Thermal correlation of the spin-½ anisotropic XY antiferromagnet in a field on the star (3.12.12) lattice at T = 12

The infinite star (3.12.12) lattice has sites A to F in each cell (x,y). The bonds are A–B, A–C, A–F(0,−1), B–C, B–E(−1,0), C–D, D–E, D–F, E–F and their translates, where a bare letter means cell 0. Each site has Pauli matrices X, Y, Z, and H is the sum of 2 XᵢXⱼ + YᵢYⱼ over bonds and −2 Zᵢ over sites. Bound ⟨X₁X₂⟩, where spin 1 is on A and spin 2 is on B, in any equilibrium state at temperature T = 12 that has all of H's symmetries.

Bounds are rounded outwards (lower ones down, upper ones up), unless marked "about". Gaps come from the printed numbers.

In equilibrium no local operator a can lower the free energy, which gives the energy–entropy balance ⟨a†[H,a]⟩/T ≥ ⟨a†a⟩ ln(⟨a†a⟩/⟨aa†⟩). The right side is convex, and so at least its tangent (1 + t)⟨a†a⟩ − c⟨aa†⟩ whenever c ≥ eᵗ.

Number the nearby sites 3 = C, 4 = F(0,−1), 5 = E(−1,0). Then [H, X₁] = −2iZ₁Y₂ − 2iZ₁Y₃ − 2iZ₁Y₄ − 4iY₁ and [H, Z₁] = −4iY₁X₂ + 2iX₁Y₂ − 4iY₁X₃ + 2iX₁Y₃ − 4iY₁X₄ + 2iX₁Y₄, and so on. Symmetry, with complex conjugation, reduces the averages needed below to m₁ = ⟨X₁X₂⟩, m₂ = ⟨Z₁⟩, m₃ = ⟨Y₁Y₂⟩, m₄ = ⟨Y₁Y₄⟩, m₅ = ⟨X₁X₄⟩, m₆ = ⟨X₂X₄⟩, m₇ = ⟨Y₁Y₂Z₃⟩, m₈ = ⟨Z₁Y₂Y₄⟩, m₉ = ⟨X₁X₂Z₃⟩, m₁₀ = ⟨Z₁X₂X₄⟩, m₁₁ = ⟨Z₁Z₂⟩ and m₁₂ = ⟨Y₂Y₄⟩. Each inequality is scaled to whole numbers.

For a lower bound:
The positive operator (1 + X₂X₃)(1 + X₁X₃) gives 1 + 3m₁ ≥ 0.
So m₁ ≥ −1/3.

For an upper bound:
a = −iY₂ − X₁Z₂ has ⟨a†a⟩ = 2 + 2m₁, ⟨aa†⟩ = 2 − 2m₁ and ⟨a†[H,a]⟩ = −8 − 24m₁ + 8m₂ − 4m₃ − 4m₄ − 8m₅ − 8m₆, and with t = 1/4, c = 9/7 gives −25 − 297m₁ + 28m₂ − 14m₃ − 14m₄ − 28m₅ − 28m₆ ≥ 0.
a = X₂ − iY₂ − X₁Z₂ has ⟨a†a⟩ = 3 + 2m₁ + 2m₂, ⟨aa†⟩ = 3 − 2m₁ − 2m₂ and ⟨a†[H,a]⟩ = −20m₁ + 6m₂ − 4m₃ − 6m₄ − 8m₅ − 8m₆ + 2m₇ + 2m₈ − 4m₉ − 4m₁₀, and with t = 1/2, c = 5/3 gives 3 − 48m₁ − 35m₂ − 2m₃ − 3m₄ − 4m₅ − 4m₆ + m₇ + m₈ − 2m₉ − 2m₁₀ ≥ 0.
a = Z₂ + iX₁Y₂ + iY₁X₂ + Z₁ has ⟨a†a⟩ = 4 + 4m₁ − 4m₃ + 4m₁₁, ⟨aa†⟩ = 4 − 4m₁ + 4m₃ + 4m₁₁ and ⟨a†[H,a]⟩ = −8 − 40m₁ + 32m₂ + 8m₃ − 8m₄ − 16m₅ − 16m₆ − 8m₁₁ + 8m₁₂, and with t = 1/2, c = 5/3 gives −24m₁ + 4m₂ + 20m₃ − m₄ − 2m₅ − 2m₆ + m₁₂ ≥ 0.
The positive operator (1 + X₂X₄)(1 + X₁X₄) gives 1 + m₁ + m₅ + m₆ ≥ 0.
Added with weights 4, 3, 3, 129, these make 38 − 1275m₁ + 19m₂ − 2m₃ − 68m₄ − m₅ − m₆ + 3m₇ + 3m₈ − 6m₉ − 6m₁₀ + 3m₁₂ ≥ 0. As no m exceeds 1 in size, m₁ ≤ 2/17, about 0.118.

Imposing this for every a on k connected sites, at 12 equally spaced t up to ±0.6875, with stationarity and positive density matrices on k + 1 sites, is a semidefinite program. Gaps are relative to the size of the last interval's midpoint, −0.134.
k | shapes of k sites | unknown averages | m₁ ≥ | m₁ ≤ | gap | time
1 | 1 | 7 | −1.000 | 0.577 | 1177% | 0.07 s
2 | 2 | 20 | −0.264 | −0.059 | 153% | 0.2 s
3 | 2 | 115 | −0.170 | −0.097 | 54% | 2 s

At k = 3, the range is [−0.334, 0.923] without the balance inequalities, [−0.287, −0.095] with only the negative t, [−0.170, −0.087] with only the positive t, and [−0.175, −0.096] with four t up to ±0.5625. Leaving out stationarity gives [−0.174, −0.092]. At other temperatures, with the t spaced to suit, it is [−0.042, −0.036] at T = 48, [−0.084, −0.064] at T = 24, [−0.288, −0.118] at T = 6 and [−0.317, −0.121] at T = 3.